Barta bounds for the 4fπ level of OH⁸⁺ at R = 0.8

An electron in ℝ³ has H = −½Δ − 8/r_A − 1/r_B in atomic units, with A and B fixed 0.8 apart. With ξ = (r_A+r_B)/0.8 and η = (r_B−r_A)/0.8, 4fπ is ρe^(iφ)f(ξ)g(η), in cylindrical ρ and φ, where f has no node and g has 2 nodes. We enclose its energy E without any integral.

Bounds are rounded outwards (lower ones down, upper ones up). Gaps come from the printed bounds.

For E = −(25/8)p², 2r_Ar_B(H−E) acts on fg as the sum of
X = −(ξ²−1)∂² − 4ξ∂ + p²(ξ²−1) − 7.2ξ and Y = −(1−η²)∂² + 4η∂ + p²(1−η²) − 5.6η.
X's lowest eigenvalue α and Y's third β grow with p and cancel at 4fπ, so α + β ≥ 0 at some p proves E ≥ −(25/8)p². Barta's inequality, applied between the nodes, keeps them within the ranges of Xf/f and Yg/g for trial functions with the right numbers of nodes. These ratios have poles unless Xf and Yg vanish at the nodes.

From below, take p = 0.908, t = (ξ−1)/(ξ+1) in [0,1), and f = (ξ+1)^(1.965) e^(−0.908ξ)h(t). Then Xf/f has the term (1.816×3.965 − 7.2)ξ ≥ 0.00044, and the rest is −7.4984 − 5.8262t − [t(1−t)²h″ + (2 − 1.702t − 3.93t²)h′]/h. Put h = exp(∫v dt) with v = 0.915. That makes the rest
−9.3284 − 5.1061t + 5.2704t² − 0.8372t³,
whose turning and end values are −9.3284 at t = 0, −10.6821 at 0.56 and −10.0014 at 1. Adding the ξ term's 0.00044, α ≥ −10.682.
Put g = (η+0.236)(η−0.605)exp(∫v dη) with v = ℓ + (η+0.236)(η−0.605)(−0.005 + 0.001η), where ℓ ≈ 0.6977 + 0.0360η has the least degree that makes Yg vanish at −0.236 and 0.605. Then Yg/g = 0.8245 − 5.6η − 0.8245η² − (1−η²)(0.5256 + 0.0420η − 0.0031η² + 0.001η³ + 0.0001η⁴ − (1×10⁻⁵)η⁵ + (1×10⁻⁶)η⁶) + 4η(0.6984 + 0.0377η − 0.0054η² + 0.001η³) − (−10.3975 − 2.8382η − 0.1439η² + 0.0207η³ − 0.004η⁴), the last bracket coming from differentiating the factor (η+0.236)(η−0.605). That is
10.6964 − 0.0100η − 0.001η² − 0.0012η³ + 0.0048η⁴ + 0.0010η⁵ + 0.0001η⁶ − (1×10⁻⁵)η⁷ + (1×10⁻⁶)η⁸,
whose turning and end values are 10.7105 at η = −1, 10.6894 at 0.84 and 10.6901 at 1. So β ≥ 10.689, α + β ≥ 0.007, and E ≥ −(25/8)(0.908)² ≥ −2.577. Here and below, coefficients are shown rounded, but each step and value uses the exact ones.

From above, take p = 0.85, and f = (ξ+1)^(2.23) e^(−0.85ξ)h(t). Then Xf/f has the term (1.7×4.23 − 7.2)ξ ≤ −0.009, and the rest is −8.251 − 7.203t − [t(1−t)²h″ + (2 − 0.94t − 4.46t²)h′]/h. Put h = exp(∫v dt) with v = 1.3. That makes the rest
−10.851 − 7.671t + 9.178t² − 1.69t³,
whose turning and end values are −10.851 at t = 0, −12.605 at 0.48 and −11.034 at 1. Adding the ξ term's −0.009, α ≤ −10.86.
Put g = (η+0.24)(η−0.6)exp(∫v dη) with v ≈ 0.682 + 0.004η, which makes Yg vanish at −0.24 and 0.6. Then Yg/g = 0.723 − 5.6η − 0.723η² − (1−η²)(0.469 + 0.005η + (2×10⁻⁵)η²) + 4η(0.682 + 0.004η) − (−10.478 − 2.731η − 0.016η²)
= 10.732 − 0.146η − 0.221η² + 0.005η³ + (2×10⁻⁵)η⁴,
whose turning and end values are 10.651 at η = −1, 10.755 at −0.33 and 10.370 at 1. So β ≤ 10.76, α + β ≤ −0.1, and E ≤ −(25/8)(0.85)² ≤ −2.25.

At p = 0.908, α's floor −10.682 becomes −13.33 without the coefficient 0.915. At p = 0.908, β's floor 10.689 becomes 9.41 with the node −0.236 at −0.286, 8.55 with the node −0.236 at −0.186, 7.02 with the node 0.605 at 0.555, 8.38 with the node 0.605 at 0.655, 10.682 without the coefficient −0.005 and 10.688 without the coefficient 0.001. Without (ξ+1)^(1.965), Xf/f would fall like −3.568ξ and give no bound.

Tuning p, the nodes and the polynomials in the two exponents, of the listed degrees in t and η, gives these bounds on E. It starts from a fit to the finite-difference results below. The slack is how far the floors lie under α and β at the true p.
degrees | lower | upper | gap/(−E) | slack under α, β | time
0, 2 | −3.09 | −1.56 | 60% | 3, 0.01 | 50 ms
0, 3 | −3.08 | −1.56 | 59% | 3, 0.0009 | 70 ms
1, 4 | −2.58 | −2.31 | 11% | 0.07, 3×10⁻⁵ | 80 ms
1, 5 | −2.58 | −2.31 | 11% | 0.07, <10⁻⁶ | 0.1 s
2, 6 | −2.564 | −2.552 | 0.47% | 0.02, <10⁻⁶ | 90 ms
3, 8 | −2.5606 | −2.5580 | 0.10% | 0.002, <10⁻⁶ | 0.1 s
4, 10 | −2.56037 | −2.56011 | 0.010% | 0.0005, <10⁻⁶ | 0.1 s

Finite differences, uncertified, give E ≈ −2.56026 and α = −β ≈ −10.70, with g vanishing at η ≈ −0.236 and 0.605.